Exactly solvable pieces for the spin-1 Heisenberg model on a planar tiling (3.4.3.4; 3.4.8.4; 4.8.4.8), J = (1/3, 1, 1)

Spins 1 sit on an infinite planar tiling with the polygons (3.4.3.4; 3.4.8.4; 4.8.4.8) around its vertices. Its 2D cell has ten sites (A1, A2, B1 to B4, C1 to C4), and B3(0,−1) is B3 shifted by (0,−1) cells. Each cell's 20 bonds form three symmetry classes:
class 1, J₁ = 1/3: A1–B1, A1–B2, A1–B3(0,−1), A1–B4(0,−1), A2–B1, A2–B2(1,0), A2–B3, A2–B4(1,0) (making a connected net)
class 2, J₂ = 1: B1–C1, B1–C3, B2–C3, B2–C4, B3–C1, B3–C2, B4–C2, B4–C4 (making octagons)
class 3, J₃ = 1: C1–C2, C1–C3, C2–C4, C3–C4 (making squares)
H = Σ J Sᵢ·Sⱼ counts each bond once, with ħ = 1. Bound the ground-state energy per site, e.

Decimal bounds are rounded outwards (lower ones down, upper ones up). Gaps and percentages come from the printed numbers.

Let cₖ be the mean of ⟨S·S⟩ over class k. The classes have 4/5, 4/5 and 2/5 bonds per site, so e = (4/15)c₁ + (4/5)c₂ + (2/5)c₃. An operator inequality on a small piece, averaged over its symmetry copies, constrains c₁, c₂ and c₃ in any state. Minimizing e under such constraints gives a lower bound. A piece's sites are numbered as listed, and a sum of spins shares its letter with its quantum number.

Single bonds allow −2 ≤ c₁, c₂, c₃ ≤ 1, so e ≥ −44/15, with the optimum c = (−2, −2, −2).

Stars.
(a) On the three-arm star {C1, B1, B3, C2}, K = S₂+S₃+S₄ and T = S₁+K give S₁·K = (1/2)T(T+1) − (1/2)K(K+1) − 1, with minimum −4 at (K, T) = (3, 2) (next −3 at (2, 1), then −2 at (1, 0)). Its bonds 1–2, 1–3 (class 2) and 1–4 (class 3) give 2c₂ + c₃ ≥ −4, which the last optimum's −6 violates.
(b) On the four-arm star {B1, A1, A2, C1, C3}, K = S₂+S₃+S₄+S₅ and T = S₁+K give S₁·K = (1/2)T(T+1) − (1/2)K(K+1) − 1, with minimum −5 at (K, T) = (4, 3) (next −4 at (3, 2), then −3 at (2, 1)). Its bonds 1–2, 1–3 (class 1) and 1–4, 1–5 (class 2) give 2c₁ + 2c₂ ≥ −5, which the last optimum's −8 violates.
(c) The four-arm star {C1, B1, B3, C2, C3} has the levels of (b). Its bonds 1–2, 1–3 (class 2) and 1–4, 1–5 (class 3) give 2c₂ + 2c₃ ≥ −5, which the last optimum's −8 violates.
By (a), (b) and (c), e = (2/15)(2c₂ + c₃) + (2/15)(2c₁ + 2c₂) + (2/15)(2c₂ + 2c₃) ≥ −8/15 − 2/3 − 2/3 = −28/15, now at c = (−1, −3/2, −1).

Simplices.
(d) On the triangle {B3, C1, C2}, T = S₁+S₂+S₃ gives S₁·S₂ + S₁·S₃ + S₂·S₃ = (1/2)T(T+1) − 3, with minimum −3 at T = 0 (next −2 at 1, then 0 at 2). Its bonds 1–2, 1–3 (class 2) and 2–3 (class 3) give 2c₂ + c₃ ≥ −3, which the last optimum's −4 violates.
The new optimum also rests on a piece of an earlier kind.
(e) The four-arm star {A1, B1, B2, B3(0,−1), B4(0,−1)} has the levels of (b). Its four bonds of class 1 give 4c₁ ≥ −5, which the last optimum's −4 satisfies.
By (e) and (d), e = (1/15)(4c₁) + (2/5)(2c₂ + c₃) ≥ −1/3 − 6/5 = −23/15, now at c = (−5/4, −5/4, −1/2).

Complete multipartite pieces gain nothing, as c = (−5/4, −5/4, −1/2) still satisfies both inequalities kept for these pieces: 2c₁ + 2c₂ ≥ −6, from equal weights on the square {A1, C3, B1, B2} (opposite corners first); and 4c₃ ≥ −6, from equal weights on the square {C1, C4, C2, C3} (opposite corners first).

Pieces with weighted inner bonds.
(f) On the bow tie {C1, B1, C3, B3, C2}, K = S₂+S₃, L = S₄+S₅, M = K+L and T = S₁+M give S₁·M + S₄·S₅ + S₂·S₃ = (1/2)T(T+1) − (1/2)M(M+1) + (1/2)L(L+1) + (1/2)K(K+1) − 5, with minimum −5 at (K, L, M, T) = (0, 1, 1, 0) and (1, 1, 2, 1) (next −4), up to swapping like groups of sites. Its bonds 1–2, 1–4, 2–3, 4–5 (class 2) and 1–3, 1–5 (class 3) give 4c₂ + 2c₃ ≥ −5, which the last optimum's −6 violates.
(g) On the 5-site piece {B1, A1, A2, C1, C3}, K = S₄+S₅, L = S₂+S₃+K and T = S₁+L give 2S₁·L + S₄·S₅ = T(T+1) − L(L+1) + (1/2)K(K+1) − 4, with minimum −9 at (K, L, T) = (1, 3, 2) and (2, 4, 3) (next −8 at (0, 2, 1)). Its bonds 1–2, 1–3 (class 1), 1–4, 1–5 (class 2) and 4–5 (class 3), counted with their weights, give 4c₁ + 4c₂ + c₃ ≥ −9, which the last optimum's −21/2 violates.
(h) On the bow tie {C1, B1, C3, B3, C2}, K = S₂+S₃, L = S₄+S₅, M = K+L and T = S₁+M give 2S₁·M + S₄·S₅ + S₂·S₃ = T(T+1) − M(M+1) + (1/2)L(L+1) + (1/2)K(K+1) − 6, with minimum −8 at (K, L, M, T) = (1, 1, 2, 1), (1, 2, 3, 2) and (2, 2, 4, 3) (next −7 at (0, 1, 1, 0) and (0, 2, 2, 1)), up to swapping like groups of sites. Its bonds 1–2, 1–4, 2–3, 4–5 (class 2) and 1–3, 1–5 (class 3), counted with their weights, give 6c₂ + 4c₃ ≥ −8, which the last optimum's −19/2 violates.
By (f), (g) and (h), e = (1/30)(4c₂ + 2c₃) + (1/15)(4c₁ + 4c₂ + c₃) + (1/15)(6c₂ + 4c₃) ≥ −1/6 − 3/5 − 8/15 = −13/10, now at c = (−9/8, −1, −1/2).

Trial states give upper bounds.
Point the spins in a plane, with A1 at 0°, A2 at 0°, B1 at 180°, B2 at 180°, B3 at 180°, B4 at 180°, C1 at 60°, C2 at 300°, C3 at 300°, C4 at 60° in every cell. Then c₁ = cos 180°, c₂ = cos 120° and c₃ = cos 120°, so e ≤ −13/15 < −0.8666.
Put B1, B2, B3 and B4 down and A1, A2, C1, C2, C3 and C4 up in every cell. Then 8 of 8, 8 of 8 and 0 of 4 bonds are antiparallel, so c = (−1, −1, 1) and e ≤ −2/3 < −0.6666.
On each antiparallel bond of class 2, with i up and j down, now apply exp(−2iθ SˣᵢSʸⱼ), and write s = sin θ, u = cos θ. These gates commute, and a partner of spin S shortens a site's mean spin by u^(2S). Summing 2S over a site's partners gives m = 0 (A1, A2) and 4 (B1, B2, B3, B4, C1, C2, C3, C4). With g = uᵐ⁻¹, a gated bond's ⟨S·S⟩ is multiplied by gᵢgⱼ + s(gᵢ + gⱼ), and any other's by u^(2S) for each partner that its ends don't share:
  c₁ = −u⁴
  c₂ = −u⁶ − 2su³
  c₃ = u⁴
At s = 0.29, c ≈ (−0.8389, −1.2767, 0.8389) and e ≤ −0.9095.
Or isolate the bonds {B1, C1}, {B2, C3}, {B3, C2} and {B4, C4}, repeated in every cell, and leave the other two spins unpolarized. Rotation-averaged ground states make all other bonds vanish. So e ≤ (−4 × 2)/10 = −4/5 = −0.8.

Each row keeps the pieces above it, except in the last column. Gaps run from the exact fractions above to the −0.9095 of the gated state, relative to its magnitude.
pieces added | inequalities kept for these pieces (the strongest for each left side) | e ≥ | gap | e ≥ from these and single bonds
single bonds | 6 | −2.9334 | 223% | −2.9334
stars | 9 | −1.8667 | 105% | −1.8667
simplices | 1 | −1.5334 | 69% | −1.7334
complete multipartite pieces | 2 | −1.5334 | 69% | −2.4667
pieces with weighted inner bonds | 22 | −1.3000 | 43% | −1.3000
The last column also rests on:
  for simplices, e = (4/15)c₁ + (2/5)(2c₂ + c₃) ≥ −8/15 − 6/5 = −26/15
  for complete multipartite pieces, e = (8/15)c₂ + (2/15)(2c₁ + 2c₂) + (1/10)(4c₃) ≥ −16/15 − 4/5 − 3/5 = −37/15
Of the inequalities kept in all rows together, 24 aren't printed above, as no bound in the table needs them.

So −1.3000 ≤ e ≤ −0.9095. The gated state leaves slack 1.5710 in (f), 1.3765 in (g) and 3.6954 in (h). Multiplied by 1/30, 1/15 and 1/15, that is 13.4%, 23.5% and 63.1% of the gap of 0.3905. With e ≤ −0.9095, single bonds and the lettered inequalities force −1.250 ≤ c₁ ≤ 0.340; −1.750 ≤ c₂ ≤ 0.280.

Varying J₃ alone also uses:
  4c₂ + c₃ ≥ −5, from weights 2 (1–2, 1–3) and 1 (2–3) on the triangle {B1, C1, C3}
  3c₂ + 4c₃ ≥ −7, from weights 2 (1–2, 1–3, 1–4) and 1 (3–4) on the tailed triangle {C1, C2, B1, C3}
The bound is then a broken line:
J₃ | optimal c | e ≥
0 to 1/2 | (−1, −3/2, 1) | −22/15 + (2/5)J₃
1/2 to 5/6 | (−1, −5/4, 0) | −19/15
5/6 to 19/18 | (−9/8, −1, −1/2) | −11/10 − (1/5)J₃
19/18 to 4/3 | (−5/4, −4/5, −4/5) | −73/75 − (8/25)J₃
4/3 to 2 | (−5/4, −1/3, −3/2) | −3/5 − (3/5)J₃